A static Holstein distortion of the t–J model on the staggered dimer ladder at n = 1/2

Spin-½ electrons move on an infinite one-dimensional lattice with sites A, B, C and D in each cell, and the operators c are projected so that no site is doubly occupied. Each cell's bonds, with the far end's cell offset in brackets, are of three types:
  α (strong legs): A–B, D–C(1), with t = 1, J = 1.5
  β (weak legs): C–D, B–A(1), with t = 0.7, J = 0.73
  γ (rungs): A–C, B–D, with t = 0.25, J = 0.09
Each site has three bonds.

  H = Σ_bonds [−t T_ij + J(S_i·S_j − (1/4) n_i n_j)],

with T_ij = Σ_σ (c†_iσ c_jσ + h.c.), n_i = n_i↑ + n_i↓ and S_i the spin at i. There are n = 1/2 electrons per site, or 2 per cell, and e is the ground-state energy per site. A static distortion adds u n_i to H on A and C, and subtracts it on B and D, at an elastic cost Ku² per site, with |u| ≤ 4. For which K does the minimum of Φ = e(u) + Ku² provably lie at u ≠ 0, and where?

Bounds on e, Φ and |u| are rounded outwards (lower ones down, upper ones up), and the limits on K down. Gaps come from the printed numbers.

Lower bounds come from Anderson's argument. In a symmetry-averaged state equivalent terms have equal means, so one cell of H − μ Σ n_i has the same mean as any cluster operator h with the same total coefficient for each type of term. That mean is at least the lowest level of h over all particle numbers. All sites are equivalent. At u ≠ 0 only the symmetries that keep the distortion count, so some types split. The coefficients are optimized on the sites A0 B0 C0 D0 C1, and then on A0 B0 C0 D0 A1 B1 C1 D1 A2 C2, there with T_ij and S_i·S_j allowed on further pairs, in 6 s a point. Sites are named by position, so B1 is site B of cell 1. Upper bounds are from matrix-product states of bond dimension up to 56. The gap between the two is given relative to the energy 0.6185 that the undistorted trial state gains over uncorrelated sites, filled at random. At u = 0 these have energy −0.0725.

At u = 0, with sites numbered from 1 as listed, the coefficients on five sites, at μ = −0.95, round to
  h = −0.03 T_12 − 1.97 T_45 − 1.4 T_34 − 0.19 T_13 − 0.31 T_24 + 0.16 S_1·S_2 + 2.84 S_4·S_5 + 1.46 S_3·S_4 + 0.3 S_1·S_3 − 0.12 S_2·S_4 + 0.22 n_1 n_2 − 0.97 n_4 n_5 − 0.365 n_3 n_4 − 0.075 n_1 n_3 + 0.03 n_2 n_4 − 0.12 n_1 − 0.23 n_2 + 0.65 n_3 + 2.09 n_4 + 1.41 n_5.
With 0, 1, 2, … electrons the lowest levels are about 0.00, −0.95, −1.325, −1.328, −1.322, 0.11. The proved minimum gives e ≥ [−1.3283 − 0.95 × 2]/4 ≥ −0.8071. A separate certificate, not shown, has less rounded coefficients, and its own minimum over all particle numbers gives −0.8065.

At u = 2, the coefficients on five sites, at μ = −0.04, round to
  h = −0.01 T_12 − 1.99 T_45 − 1.4 T_34 − 0.25 T_13 − 0.25 T_24 + 1.7 S_1·S_2 + 1.3 S_4·S_5 + 1.46 S_3·S_4 + 0.09 S_1·S_3 + 0.09 S_2·S_4 + 1.63 n_1 n_2 − 2.38 n_4 n_5 − 0.365 n_3 n_4 − 0.0225 n_1 n_3 − 0.0225 n_2 n_4 − 0.3 n_1 + 1.42 n_3 + 2.96 n_5 − 0.43 n_2 − 3.49 n_4.
The levels are about 0.00, −4.38, −4.902, −4.902, −4.80, −3.66. The proved minimum gives e ≥ [−4.9025 − 0.04 × 2]/4 ≥ −1.2457.

The table's other lower bounds, including all those on 10 sites, come from separate certificates that are not shown. Unless stated otherwise, what follows uses the better lower bound in each row.
u | lower bound, 5 sites | lower bound, 10 sites | upper bound | gap
0 | −0.8065 | −0.7300 | −0.6910 | 6.3%
0.25 | −0.8163 | −0.7392 | – | –
0.5 | −0.8393 | −0.7651 | −0.7334 | 5.1%
1 | −0.9274 | −0.8668 | −0.8460 | 3.4%
1.5 | −1.0671 | −1.0231 | −1.0101 | 2.1%
2 | −1.2457 | −1.2137 | −1.2059 | 1.3%
2.5 | −1.4491 | −1.4250 | −1.4206 | 0.71%
3 | −1.6673 | −1.6488 | −1.6463 | 0.40%
4 | −2.1281 | −2.1166 | – | –

The lattice distorts if some trial state has Φ below the lower bound at u = 0:
  u = 0.5: (−0.7300 + 0.7334)/0.5² proves it for K < 0.013
  u = 1: (−0.7300 + 0.8460)/1² proves it for K < 0.116
  u = 1.5: (−0.7300 + 1.0101)/1.5² proves it for K < 0.124
  u = 2: (−0.7300 + 1.2059)/2² proves it for K < 0.118
  u = 2.5: (−0.7300 + 1.4206)/2.5² proves it for K < 0.110
  u = 3: (−0.7300 + 1.6463)/3² proves it for K < 0.101
So u ≠ 0 for every K < 0.124. The bound from five sites would reach K < 0.099. If the trial energy at u = 0 were exact, the limit would be 0.169.

A symmetry reverses u, and e is concave in u since H is linear in it. So between grid points e lies above the chords of the lower bounds. At K = 0.1 the best trial state has Φ ≤ −1.2059 + 0.1 × 2² ≤ −0.8059.
range of u | slope of the chord | Φ is at least | verdict
0 to 0.25 | −0.0368 | −0.7334 | excluded
0.25 to 0.5 | −0.1036 | −0.7401 | excluded
0.5 to 1 | −0.2034 | −0.7668 | excluded
1 to 1.5 | −0.3126 | −0.7981 | excluded
1.5 to 2 | −0.3812 | −0.8146 | possible
2 to 2.5 | −0.4226 | −0.8150 | possible
2.5 to 3 | −0.4476 | −0.8000 | excluded
3 to 4 | −0.4678 | −0.7488 | excluded
Solving for the crossings, and rounding outwards, leaves 1.61 ≤ |u| ≤ 2.42.

At K = 0.068, u = 3 gives Φ ≤ −1.0343, which leaves 2.94 ≤ |u| ≤ 3.92. At K = 0.2, u = 0 gives Φ ≤ −0.6910, which leaves |u| ≤ 0.86. At K = 0.6, u = 0 gives Φ ≤ −0.6910, which leaves |u| ≤ 0.3.